The transverse-field Ising model on a ring of 8 with one edge capped, at Γ = 2

With Pauli matrices on 9 sites, H = C − Γ Σ Xᵢ and C = Σ J ZᵢZⱼ over 10 bonds:
J = −1 on 1–2, 1–8, 1–9, 2–3, 2–9, 3–4, 4–5, 5–6, 6–7, 7–8
Bound the lowest energy E₀.

Bounds are rounded outwards (lower ones down, upper ones up), and the values g(b) are rounded down before they are summed. Errors come from the printed bounds.

C is least, −10, in 2 configurations, such as all up. So −10 − 9×2 = −28 ≤ E₀ ≤ −18, the energy with every X = 1. Give each site half of its bonds' energy, of size at most ½Σ|J|. Xᵢ anticommutes with that, so E₀ ≥ −7×√(2² + 1²) − 2×√(2² + 1.5²) ≥ −20.653.

No off-diagonal element is positive, so E₀ ≥ min Hψ/ψ over configurations, for any ψ > 0 (Barta). Take ψ = r^(C/2) with r = 0.781. If flipping site i raises C by 2bᵢ, then Hψ/ψ = Σ g(bᵢ) with g(b) = −b/2 − 2×0.781ᵇ, which is at least −2.453 at b = 3, −2.22 at 2, −2.062 at 1, −2 at 0, −2.061 at −1, −2.279 at −2, −2.699 at −3. The worst configuration at each value of C:
C | configurations | down spins of the worst | Hψ/ψ
−10 | 2 | {} | 2g(3) + 7g(2) ≥ −20.446
−6 | 44 | {4} | 2g(3) + 4g(2) + 2g(0) + g(−2) ≥ −20.065
−4 | 28 | {1} | 5g(2) + g(1) + 2g(0) + g(−3) ≥ −19.861
−2 | 112 | {4,6} | 2g(3) + 2g(2) + 2g(0) + 3g(−2) ≥ −20.183
0 | 140 | {2,4} | 3g(2) + g(1) + 2g(0) + 2g(−2) + g(−3) ≥ −19.979
2 | 84 | {3,5,7} | g(3) + g(2) + g(1) + g(0) + 5g(−2) ≥ −20.13
4 | 84 | {2,4,6} | g(2) + g(1) + 2g(0) + 4g(−2) + g(−3) ≥ −20.097
6 | 14 | {1,2,3,5,7} | g(1) + g(0) + g(−1) + 6g(−2) ≥ −19.797
8 | 4 | {1,3,5,7} | g(0) + g(−1) + 6g(−2) + g(−3) ≥ −20.434
So Barta's bound is E₀ ≥ −20.446.

The eigenvector certifies −19.37808 ≤ E₀ ≤ −19.37807. It has mean X ≈ 0.91, and weight ≈ 0.054 on the 2 minima of C. Optimized Barta and Rayleigh bounds, with sizes counted after symmetry, and errors from that upper end relative to the 1.37807 that it gains below −18:
  log ψ ∝ C (1 parameter): −20.442 (77%) and −19.346 (2.3%)
  a weight per bond (6 parameters): −20.308 (67%) and −19.349 (2.1%)
  + ZᵢZⱼ at distance 2 (11 parameters): −19.637 (19%) and −19.3750 (0.22%)
  + all ZᵢZⱼ (20 parameters): −19.480 (7.4%) and −19.37767 (0.029%)
  + any function of each bᵢ (21 parameters): −19.430 (3.8%) and −19.37795 (<0.01%)
Minimizing ⟨H⟩ subject only to ⟨O†O⟩ ≥ 0 needs no enumeration. It gives −19.452 (5.4%; 65 moments) with O spanned by 1 and single Paulis, −19.452 (5.4%; 119 moments) with bond ZZ too and −19.3799 (0.13%; 625 moments, 0.2 s) with all bond strings.

The two simple lower bounds at other fields, each retuned:
Γ | anticommutation ≥ | r | Barta ≥ | E₀ ≤
0.25 | −10.26 | 0.36 | −10.26 | −10.13
1 | −13.51 | 0.636 | −13.35 | −12.23
3 | −28.85 | 0.846 | −28.67 | −27.88
10 | −90.58 | 0.951 | −90.51 | −90.25